A two-dimensional donor in a disc with a magnetic field and a flux line: hypervirial bounds

In effective atomic units, H = ½(−i∇ + A)² − 1/r acts in the 2D continuum region r < 0.5, with ψ = 0 at r = 0.5. The vector potential A_φ = 8r + 0.25/r describes a uniform field B = 16 and a line of 0.25 flux quanta at the centre. States go as e^(imφ). The wave function is regular at r = 0. Use moments of the density to locate E, the lowest level with m = 0, and its force on the wall at r = R = 0.5, meaning −∂E/∂R at fixed potential. Levels are counted within that sector.

Bounds, including intermediate ones, are rounded outwards (lower ones down, upper ones up), and the e at which the search starts is rounded down. Gaps come from the printed numbers.

Here ½(m/r + A_φ)² = 0.03125/r² + 2 + 32r², so the kinetic energy has angular momentum 1/4. With r = ½x and e = ½E, u = √r × (radial function) obeys −u″ + Qu = eu, where Q = −(3/16)/x² − 1/x + 1 + 4x². Let ∫u² dx = 1 and w = u′(1)². For g(0) = 0, the commutator with g∂ + ∂g gives ⟨Dg⟩ = g(1)w, where Dg = ½g‴ + 2(e − Q)g′ − Q′g. So
  g = x: w = 2e + ⟨1/x⟩ − 2 − 16⟨x²⟩
  g = x²: w = 4e⟨x⟩ + (3/8)⟨1/x⟩ + 3 − 4⟨x⟩ − 24⟨x³⟩
  g = x³: w = 6e⟨x²⟩ + 15/4 + 5⟨x⟩ − 6⟨x²⟩ − 32⟨x⁴⟩
  g = x⁴: w = 8e⟨x³⟩ + (105/8)⟨x⟩ + 7⟨x²⟩ − 8⟨x³⟩ − 40⟨x⁵⟩
  g = x⁵: w = 10e⟨x⁴⟩ + (63/2)⟨x²⟩ + 9⟨x³⟩ − 10⟨x⁴⟩ − 48⟨x⁶⟩
  g = x⁶: w = 12e⟨x⁵⟩ + (495/8)⟨x³⟩ + 11⟨x⁴⟩ − 12⟨x⁵⟩ − 56⟨x⁷⟩
  g = x⁷: w = 14e⟨x⁶⟩ + (429/4)⟨x⁴⟩ + 13⟨x⁵⟩ − 14⟨x⁶⟩ − 64⟨x⁸⟩
If Dg > 0 inside and g(1) ≤ 0, the two sides have opposite signs, so no level has that e. Dg is linear in e, so checking two energies excludes all between. The windows below are placed knowing the levels, from local-energy bounds.

The terms 2 + 32r² are at least 2. Removing the wall at r = 0.5 lowers every level, to the Coulomb level n = 1/4 + 1/2 = 3/4, so E ≥ −1²/(2·0.75²) + 2 ≥ 1.111. The search therefore starts at e = 0.

g = 25x − 58x² + 46x³ − 13x⁴ has g(1) = 0 and
  x·Dg = e(50x − 232x² + 276x³ − 104x⁴) + 13/4 − (103/2)x + (2331/8)x² − 767x³ + 1496x⁴ − 1472x⁵ + 520x⁶.
At e = 0 that is 13/4 − (103/2)x + (2331/8)x² − 767x³ + 1496x⁴ − 1472x⁵ + 520x⁶, which stays above 0.14 on 0 < x < 1, coming closest near x = 0.15.
At e = 2 that is 13/4 + (97/2)x − (1381/8)x² − 215x³ + 1288x⁴ − 1472x⁵ + 520x⁶, which stays above 0.048 on 0 < x < 1, coming closest near x = 0.52.
This excludes 0 ≤ e ≤ 2.

g = 8x − 20x² + 9x³ + 10x⁴ − 10x⁵ + 3x⁶ has g(1) = 0 and
  x·Dg = e(16x − 80x² + 54x³ + 80x⁴ − 100x⁵ + 36x⁶) + 1/2 − (169/4)x + (1025/4)x² − 427x³ + (3965/8)x⁴ − 155x⁵ − 436x⁶ + 480x⁷ − 168x⁸.
At e = 2 that is 1/2 − (41/4)x + (385/4)x² − 319x³ + (5245/8)x⁴ − 355x⁵ − 364x⁶ + 480x⁷ − 168x⁸, which stays above 0.15 on 0 < x < 1, coming closest near x = 0.08.
At e = 4 that is 1/2 + (87/4)x − (255/4)x² − 211x³ + (6525/8)x⁴ − 555x⁵ − 292x⁶ + 480x⁷ − 168x⁸, which stays above 0.17 on 0 < x < 1, coming closest near x = 0.40.
This excludes 2 ≤ e ≤ 4.

g = −72x + 192x² + 781x³ − 3126x⁴ + 3813x⁵ − 1930x⁶ + 342x⁷ has g(1) = 0 and
  x·Dg = e(−144x + 768x² + 4686x³ − 25008x⁴ + 38130x⁵ − 23160x⁶ + 4788x⁷) + (14595/4)x − (151567/4)x² + (189387/2)x³ − (258807/4)x⁴ − (95345/2)x⁵ + 152646x⁶ − 187812x⁷ + 108080x⁸ − 21888x⁹.
At e = 15 that is (5955/4)x − (105487/4)x² + (329967/2)x³ − (1759287/4)x⁴ + (1048555/2)x⁵ − 194754x⁶ − 115992x⁷ + 108080x⁸ − 21888x⁹, which stays above 2.2x on 0 < x < 1, coming closest near x = 1.
At e = 17 that is (4803/4)x − (99343/4)x² + (348711/2)x³ − (1959351/4)x⁴ + (1201075/2)x⁵ − 241074x⁶ − 106416x⁷ + 108080x⁸ − 21888x⁹, which stays above 2.5x on 0 < x < 1, coming closest near x = 0.12.
This excludes 15 ≤ e ≤ 17.

Local-energy bounds show that the lowest level is the only one between e = 4 and 15, with the next Δ ≈ 26.8 higher. For each degree of g, linear programs extend chains of excluded windows inwards from those two values until the steps become small, each aimed part of the way to the known level and checked exactly. On what is left, any g with g(1) = 1 puts w between the extremes of Dg.
degree | new windows | e ≥ | e ≤ | gap/Δ | w ≥ | w ≤ | seconds
4 | 0 | 4 | 15 | 0.41 | 6 | 31 | 0.06
6 | 13 | 6.37 | 7.16 | 0.029 | 10.5 | 11.8 | 0.2
8 | 14 | 6.696 | 6.736 | 0.0015 | 10.944 | 11.039 | 0.3
10 | 11 | 6.7212 | 6.7243 | 1.2e-4 | 11.0053 | 11.0119 | 0.4
12 | 12 | 6.72221 | 6.72239 | 6.7e-6 | 11.00762 | 11.00797 | 0.4
The best of these give 13.44442 ≤ E ≤ 13.44478, and the force w/(2R³) = w/0.25 lies between 44.0304 and 44.0319.

The eigenfunction has e ≈ 6.72, ⟨1/x⟩ ≈ 3.134, ⟨x⟩ ≈ 0.4334 and ⟨x²⟩ ≈ 0.2232 (uncertified), so the first relation reads w ≈ 13.44 + 3.13 − 2.00 − 3.57 ≈ 11.0.